The spin of five strongly repelling electrons on a seven-site cluster with nine bonds

The seven sites have one orbital each, and the nine bonds are 1–2–…–7, 1–6, 1–7 and 2–7. The Hamiltonian is H = −t Σ hᵢⱼ + U Σ nᵢ↑nᵢ↓, where hᵢⱼ = Σσ (c†ᵢσ cⱼσ + h.c.) hops along a bond. Here t = 1, so energies are in units of t.

This finite Hubbard model holds five electrons, and E(S) is its lowest energy with total spin S. Which spin does the ground state have at large U, and from which U on can that be proved?

Each U that suffices for the proof is rounded up, as are bounds marked ≤. Ratios come from the printed numbers.

The one-electron levels are −2.761557, −1.363328, −1, 1 (three times) and 2.124885. The fully polarized state fills the lowest five, for an energy of −3.1249 at any U. Let T be the hopping, P project on states with no doubly occupied site, and Q = 1 − P. At U = ∞ only PTP is left.

S | multiplets in P | in Q | lowest of T | lowest of PTP
1/2 | 105 | 385 | −9.2498 | −4.3295
3/2 | 84 | 140 | −6.8864 | −4.0913
5/2 | 21 | 0 | −3.1249 | −3.1249

The doublet wins at U = ∞, and since that state feels no repulsion, its energy E* ≈ −4.3295 is an upper bound at every U. For another spin, let γ be the height of PTP above E*, and κ the depth of T below E*, so that Q(H − E*)Q ≥ U − κ. With B = QTP, the Schur complement shows that this spin lies above E* once U > κ + ‖B(PTP − E*)⁻¹B†‖, and more crudely once U > κ + ‖B‖²/γ. For S = 3/2 the crude value is about 2.5569 + 12.347/0.2382. Keeping all of QHQ gives the exact U at which the spin passes E*. Each value is rounded up and verified (0.04 s in all), and covers every larger U. S = 5/2 has no states in Q, and stays above E*.

S | κ | γ | ‖B‖² | U that suffices: crude | with the resolvent | with all of QHQ
3/2 | 2.5569 | 0.2382 | 12.347 | 54.4 | 46.3 | 41.3

So the ground state is a doublet for every U ≥ 41.3. The crude test asks for 1.32 times that, and the resolvent for 1.12 times. The doublet's own energy is lower at finite U, and an upper bound found at one U holds for all smaller U. Using it in place of E* extends the proof a step at a time.

from U | E(1/2) ≤ | first other spin to reach it | proved down to U
41.3 | −4.7183 | 3/2 | 14.3
14.3 | −5.3727 | 3/2 | 5.39
5.39 | −6.5405 | 3/2 | 0.77
0.77 | −8.6423 | none | 0

Together these prove S = 1/2 for all U ≥ 0. Uncertified values of E(S) − E*, for the spins that depend on U, are:

U | S = 1/2 | S = 3/2
1 | −4.149 | −2.114
2 | −3.526 | −1.765
5 | −2.317 | −1.100
10 | −1.410 | −0.596
20 | −0.772 | −0.228
50 | −0.323 | 0.040
100 | −0.163 | 0.137

Other electron numbers N < 7 go the same way. Near ties at U = ∞ are left undecided.

N | E* | other S | κ | γ | ‖B‖² | U with the resolvent | with all of QHQ
2 | −4.5515 (S = 0) | 1 | −0.4266 | 0.4266 | 0.00 | 0 | 0
3 | −5.2506 (S = 1/2) | 3/2 | −0.1257 | 0.1257 | 0.00 | 0 | 0
4 | −5.4264 (S = 1) | 0 | 2.8234 | 0.2325 | 18.43 | 48.9 | 43.2
4 | the same | 2 | −1.3015 | 1.3015 | 0.00 | 0 | 0
6 | −2.532 (S = 0 or 2, within 0.01) | – | – | – | – | – | –